Bounds on the magnetization of the ionic Hubbard model on a chain with triangles, pentagons and three sites per cell at n = 1

Spin-½ electrons move on an infinite one-dimensional lattice with sites A, B and C in each cell. Each cell's bonds, with the far end's cell offset in brackets, are of five types:
  α: A–B
  β: B–C
  γ: A–C(1)
  δ: B–C(1)
  ζ: C–A(1)
Coordination numbers are 3 for A and B, and 4 for C.

  H = −Σ_bonds t T_ij + Σ_sites [U d_i + ε n_i],

with T_ij = Σ_σ (c†_iσ c_jσ + h.c.), n_i = n_i↑ + n_i↓ and d_i = n_i↑ n_i↓. Here t = 1 and U = 4; ε = 2 on A; ε = −2 on B and C. There is n = 1 electron per site. Let m be twice the total Sᶻ per site, and e(m) the lowest energy per site at that m. How large can m be in a ground state, with and without a field term −b m?

Bounds are rounded outwards (lower ones down, upper ones up), the lines' intercepts down, trial values Φ up and the exact e(1) in the safe direction; a tiny safety margin can shift even round values. Percentages come from the printed numbers, and the percentage of saturation is rounded up.

Lower bounds come from Anderson's argument. In a symmetry-averaged state equivalent terms have equal means, so one cell of H − μ Σ n_i − 2bSᶻ has the same mean as any cluster operator h with the same total coefficient for each type of term. That mean is at least the lowest level of h over all particle numbers, or the sum of these if several clusters share h. The coefficients are optimized on the sites A0 B0 C0 C1 (I) and C0 A1 B1 C2 (II), and then on A0 B0 C0 A1 B1 C1 C2, there with T_ij and S_i·S_j allowed on further pairs (S_i the spin at i), in 3 s a point. Sites are named by position, so B1 is site B of cell 1. Upper bounds are from matrix-product states of bond dimension up to 56. The gap between the two is given relative to the energy 1.153 that the lowest trial state gains over uncorrelated sites, filled at random so as to minimize just the on-site terms. These have energy −0.667.

At m = 1/9, with sites numbered from 1 as listed, the coefficients on four sites, at μ = 1.54 and b = 0.49, round to
  h on I = −0.4 T_12 − T_23 − 0.17 T_14 − 0.66 T_24 + 0.45 d_1 + 3.7 d_2 + 1.42 d_3 + 0.83 d_4 − 0.06 n_1 − 3.14 n_2 − 1.36 n_3 − 0.79 n_4 − 0.18 Sᶻ_1 − 0.98 Sᶻ_2 − 0.65 Sᶻ_3 − 0.32 Sᶻ_4.
  h on II = −0.6 T_23 − 0.83 T_24 − 0.34 T_34 − T_12 + 3.55 d_2 + 0.3 d_3 + 1.05 d_1 + 0.7 d_4 + 0.52 n_2 − 0.4 n_3 − 0.54 n_1 − 0.85 n_4 − 0.8 Sᶻ_2 − 0.01 Sᶻ_4.
With 0, 1, 2, … electrons the lowest levels are about 0.00, −4.21, −6.02, −7.06, −7.225, −7.217, −6.85, −6.29, −4.30 on I; 0.00, −1.87, −3.25, −3.83, −3.891, −3.888, −3.69, −1.83, 3.06 on II. The proved minima give e ≥ [−7.2253 − 3.8911 + 1.54 × 3 + 0.49 × 1/3]/3 ≥ −2.112. A separate certificate, not shown, has less rounded coefficients, and its own minima over all particle numbers give −2.108.

At m = 7/9, the coefficients on four sites, at μ = 1.5 and b = 2.21, round to
  h on I = −0.46 T_12 − T_23 − 0.13 T_14 − 0.36 T_24 + 0.55 d_1 + 3.02 d_2 + 0.72 d_3 + 0.23 d_4 + 0.15 n_1 − 2.8 n_2 − 0.34 n_3 − 0.05 n_4 − 0.79 Sᶻ_1 − 3.34 Sᶻ_2 − 0.96 Sᶻ_3 − 0.32 Sᶻ_4.
  h on II = −0.54 T_23 − 0.87 T_24 − 0.64 T_34 − T_12 + 3.45 d_2 + 0.98 d_3 + 1.46 d_1 + 1.59 d_4 + 0.35 n_2 − 0.7 n_3 − 1.77 n_1 − 1.34 n_4 − 3.63 Sᶻ_2 − 1.08 Sᶻ_3 − 1.63 Sᶻ_1 − 1.51 Sᶻ_4.
The levels are about 0.00, −4.80, −5.42, −5.69, −5.745, −5.744, −5.28, −4.20, −1.56 on I; 0.00, −3.51, −6.02, −6.93, −7.392, −7.386, −6.97, −5.43, 0.56 on II. The proved minima give e ≥ [−5.7451 − 7.3921 + 1.5 × 3 + 2.21 × 7/3]/3 ≥ −1.161. A separate certificate with less rounded coefficients gives −1.159.

The table's other lower bounds, including all those on 7 sites, come from separate certificates that are not shown. Unless stated otherwise, what follows uses the better lower bound in each row. Full polarization is m = 1. Each certificate holds at every m, as a line of slope b below e(m).
m | lower bound, 4 sites | lower bound, 7 sites | upper bound | gap | the better bound's line
0 | −2.131 | −1.971 | −1.820 | 13% | −1.971
1/9 | −2.108 | −1.955 | −1.791 | 14% | −1.991 + 0.321m
1/3 | −1.955 | −1.817 | −1.700 | 10% | −2.122 + 0.915m
5/9 | −1.650 | −1.524 | −1.405 | 10% | −2.423 + 1.618m
2/3 | −1.405 | −1.342 | −1.251 | 7.9% | −2.444 + 1.653m
7/9 | −1.159 | −1.135 | −1.079 | 4.9% | −2.772 + 2.104m
The fully polarized state is a single product state, with e(1) = −2/3 exactly.

Without a field, no line may lie above a trial energy at the ground state's m. Here the state with m = 0 reaches −1.820, so m ≤ (−1.820 + 2.122)/0.915 ≤ 0.34. That is 34% of saturation at most. By convexity and spin reversal e(0) is the minimum, so full polarization costs at least −0.667 + 1.820 = 1.153 and at most −0.666 + 1.971 = 1.305 per site. To beat the state with m = 7/9, saturation needs b ≥ (−0.667 + 1.079)/(2/9) ≥ 1.854.

In a field, m minimizes e − bm. A line a + sm and a trial value Φ of e − bm then require a + (s − b)m ≤ Φ.
  At b = 0.4 the state with m = 1/9 reaches −1.835, so m ≤ (−1.835 + 2.423)/(1.618 − 0.4) ≤ 0.49.
  At b = 0.8 the state with m = 1/3 reaches −1.966, so m ≤ (−1.966 + 2.423)/(1.618 − 0.8) ≤ 0.56.
  At b = 1.3 the state with m = 1/3 reaches −2.133, so m ≥ (−2.133 + 1.991)/(0.321 − 1.3) ≥ 0.14 and m ≤ (−2.133 + 2.772)/(2.104 − 1.3) ≤ 0.80.
  At b = 1.7 the state with m = 7/9 reaches −2.401, so m ≥ (−2.401 + 2.122)/(0.915 − 1.7) ≥ 0.35 and m ≤ (−2.401 + 2.772)/(2.104 − 1.7) ≤ 0.92.

Convexity also brackets the field that holds a given m between chords (lower limits under 0.01 are left out):
  m = 1/9: b ≤ (−1.700 + 1.955)/(2/9) ≤ 1.15
  m = 1/3: b ≤ (−1.079 + 1.817)/(4/9) ≤ 1.67
  m = 5/9: b ≥ (−1.524 + 1.700)/(2/9) ≥ 0.79 and b ≤ (−0.666 + 1.524)/(4/9) ≤ 1.94
  m = 2/3: b ≥ (−1.342 + 1.700)/(1/3) ≥ 1.07 and b ≤ (−0.666 + 1.342)/(1/3) ≤ 2.03
  m = 7/9: b ≥ (−1.135 + 1.700)/(4/9) ≥ 1.27 and b ≤ (−0.666 + 1.135)/(2/9) ≤ 2.12